Stability against breakup of charges (−3, +4, +3, −3) of masses (10, 1.5, 1, 1)

Four point charges move in continuous three-dimensional space, with H = Σ pᵢ²/2mᵢ + Σᵢ<ⱼ qᵢqⱼ/rᵢⱼ and ħ = 1. Particles 1 to 4 have charges −3, +4, +3, −3 and masses 10, 1.5, 1, 1. E is the bottom of the spectrum, at zero total momentum. Labels such as 12 name groups of particles. Is there a bound state, and by how much?

All bounds are rounded outwards (lower ones down, upper ones up). Percentages come from the printed numbers and, except the first trial function's, are rounded down.

By the HVZ theorem the continuum starts at the lowest breakup into two fragments. A trial energy proves binding only against lower bounds on those. A fragment with no attraction counts as 0, and a pair with attraction −g/r and ν = 1/mᵢ + 1/mⱼ has −g²/(2ν). Triples are bounded below by a verified local energy (Barta) or by their pairs. Upper bounds come from Gaussians or from their own breakups. Rounded outwards:
12: g = 12, ν = 23/30, energy [−93.91305, −93.91304]
13: g = 9, ν = 1.1, energy [−36.81819, −36.81818]
24: g = 12, ν = 5/3, energy −43.2
34: g = 9, ν = 2, energy −20.25
123: [−94.09664, −93.91304], not shown to be below its pair 12
124: [−98.74304, −98.45314], at least 4.8% below its pair 12
134: [−36.86944, −36.81818], not shown to be below its pair 13
234: [−43.25760, −43.20000], not shown to be below its pair 24

The breakups are:
fragments | their charges | energy
12 + 34 | +1, 0 | [−114.16305, −114.16304]
124 + 3 | −2, +3 | [−98.74304, −98.45314]
123 + 4 | +4, −3 | [−94.09664, −93.91304]
13 + 24 | 0, +1 | [−80.01819, −80.01818]
234 + 1 | +4, −3 | [−43.25760, −43.20000]
134 + 2 | −3, +4 | [−36.86944, −36.81818]
14 + 23 | −6, +7 | 0
The lowest is 12 + 34.

A first trial function is exp(−Σ aᵢⱼrᵢⱼ²), with a₁₂ = 69, a₁₃ = 0.13, a₂₄ = 0.099, a₃₄ = 5.7 and the rest zero. Its kinetic energy is (3/2)Σaν ≈ (3/2)(69 × 23/30 + 0.13 × 1.1 + 0.099 × 5/3 + 5.7 × 2) ≈ 96.9. Each ⟨1/r⟩ is √(8/(πΩ)), where Ω is the pair's resistance in a network of conductances aᵢⱼ: Ω₁₂ = 0.01448, Ω₁₃ = 4.402, Ω₁₄ = 4.426, Ω₂₃ = 4.404, Ω₂₄ = 4.427, Ω₃₄ = 0.1737. The potential energy is −12 × 13.26 − 9 × 0.7606 + 9 × 0.7585 + 12 × 0.7604 − 12 × 0.7584 − 9 × 3.829 ≈ −193.6. The total, about −96.7, is 15% short of −114.16305.

Sums of such Gaussians, with every aᵢⱼ locally optimized as a random search adds terms, under a growing cap on their widths, give in ball arithmetic the upper bounds U. Margins are relative, and rounded down.
Gaussians | U | margin below −114.16305 | seconds
1 | −96.871 | −15.2% | 0.06
3 | −110.619 | −3.11% | 0.2
8 | −113.847 | −0.277% | 0.6
20 | −114.14523 | −0.0157% | 1.4
60 | −114.16046 | −0.00227% | 2.9
200 | −114.16219 | −7.54×10⁻⁴% | 11

The best U stays 8.5×10⁻⁴ above the fragments' upper bound, with ⟨r₂₃⟩ = 22 in the last trial state. So no binding is found, though these bounds don't exclude it. A separate splitting of H into triples gives E ≥ −120.09, so the binding energy is at most 5.93.